Hydrogen near a hard wall

Let r₁ and r₂ be the distances from z = −3 and z = 3 on the axis. An electron is kept to z > 0, with ψ = 0 on the boundary and H = −½∇² − 1/r₂, in atomic units. Enclose E, the lowest level with L_z = 2, in the 3D continuum.

Bounds are rounded outwards (lower ones down, upper ones up), as are the least and greatest ratios before they are added. Gaps come from the printed numbers.

Removing the wall gives E ≥ −1/18. Moving it up to the nucleus instead gives E ≤ −1/32.

With ξ, η = (r₁ ± r₂)/6 and ψ = (x + iy)² f(ξ)g(η), 2r₁r₂(H − ε)ψ/ψ = α(ξ) + β(η), where
  αf = (1 − ξ²)f″ − 6ξf′ − (18εξ² + 6ξ)f,
  βg = (η² − 1)g″ + 6ηg′ + (18εη² − 6η)g.
For positive f and g that vanish at the wall, min α + min β ≥ 0 proves E ≥ ε, and max α + max β ≤ 0 proves E ≤ ε, since (H − ε)ψ/ψ then has one sign (Barta). Write ε = −p²/18. Put t = (ξ − 1)/(ξ + 1) in f and η = 1 − t in g, with derivatives in t from now on. The form f = e^(−pξ)(ξ + 1)^σ u(t), with σ = 3/p − 3, keeps α bounded. When a quotient's numerator and denominator are expanded in t^j(1 − t)^(n − j), it is a weighted mean of the ratios of their coefficients.

At p = 0.859:
  737881αu = −(737881t − 1475762t² + 737881t³)u″ − (2213643 − 3284407.116t − 1464595t²)u′ − (1169849.955839 + 905643t)u,
  u = 5 + t,
  α = (−8062892.779195 − 2413657.839839t + 558952t²)/[737881(5 + t)],
  with ratios −8062892.779195/3689405 ≈ −2.185, −18539443.398229/8116691 ≈ −2.284, −9917598.619034/4427286 ≈ −2.240.
  βg = −(2t − t²)g″ − (6 − 6t)g′ − (6.737881 − 7.475762t + 0.737881t²)g, and a finite β needs g″(1) = 0,
  g = (1 − t)(25 − 13t + 6t² − t⁴ + t⁵) = 25 − 38t + 19t² − 6t³ − t⁴ + 2t⁵ − t⁶,
  β = (59.552975 − 29.513497t − 14.059217t² + 100.447025t³ − 127.689405t⁴ + 51.786357t⁵ + 8.213643t⁶ − 0.737881t⁷)/(25 − 13t + 6t² − t⁴ + t⁵),
  with ratios 59.552975/25 ≈ 2.382, 387.357328/162 ≈ 2.391, 1059.472276/453 ≈ 2.339, 1671.80261/710 ≈ 2.355, 1627.59071/674 ≈ 2.415, 938.718142/388 ≈ 2.419, 300/126 ≈ 2.381, 48/18 ≈ 2.667.
Since −2.29 + 2.33 > 0, E ≥ −0.040994.

At p = 0.849:
  80089αu = −(80089t − 160178t² + 80089t³)u″ − (240267 − 346694.244t − 165555t²)u′ − (143031.402711 + 108267t)u,
  u = 4 + t,
  α = (−812392.610844 − 229405.158711t + 57288t²)/[80089(4 + t)],
  with ratios −812392.610844/320356 ≈ −2.536, −1854190.380399/720801 ≈ −2.572, −984509.769555/400445 ≈ −2.459.
  βg = −(2t − t²)g″ − (6 − 6t)g′ − (6.720801 − 7.441602t + 0.720801t²)g,
  g = (1 − t)(21 − 11t + 5t² − t⁴ + t⁵) = 21 − 32t + 16t² − 5t³ − t⁴ + 2t⁵ − t⁶,
  β = (50.863179 − 25.797547t − 12.598448t² + 91.136821t³ − 126.883204t⁴ + 51.837597t⁵ + 8.162403t⁶ − 0.720801t⁷)/(21 − 11t + 5t² − t⁴ + t⁵),
  with ratios 50.863179/21 ≈ 2.422, 330.244706/136 ≈ 2.428, 900.743029/380 ≈ 2.370, 1421.392641/595 ≈ 2.389, 1375.939925/564 ≈ 2.440, 773.187985/324 ≈ 2.386, 234/105 ≈ 2.229, 36/15 ≈ 2.400.
Since −2.45 + 2.44 < 0, E ≤ −0.040044.

Polynomials fitted to flatten α and β do better, and are checked exactly. Numerical solutions guide the fits and each ε. The ranges are taken at ε ≈ E, and gaps are relative to the free level's binding 1/18.
degree | range of α | range of β | lower | upper | relative gap | seconds
2 | 6.0e-4 | 6.7 | −0.060 | −0.028 | 0.58 | 0.2
3 | 8.7e-6 | 1.1 | −0.0414 | −0.0373 | 0.074 | 0.1
4 | 3.2e-7 | 0.49 | −0.0414 | −0.0395 | 0.034 | 0.1
6 | 1.8e-9 | 0.028 | −0.04056 | −0.04045 | 0.0020 | 0.1
8 | 2.6e-11 | 0.0015 | −0.0405110 | −0.0405056 | 9.7e-5 | 0.2
11 | 1.1e-13 | 1.5e-5 | −0.040508387 | −0.040508331 | 1.0e-6 | 0.2
α and β approach the separation constants −2.389 and 2.389 (uncertified).

Varying the nucleus's z:
nucleus's z | lower | upper
2.1 | −0.037382 | −0.037381
2.7 | −0.039453 | −0.039452
3 | −0.040509 | −0.040508
4.2 | −0.044611 | −0.044610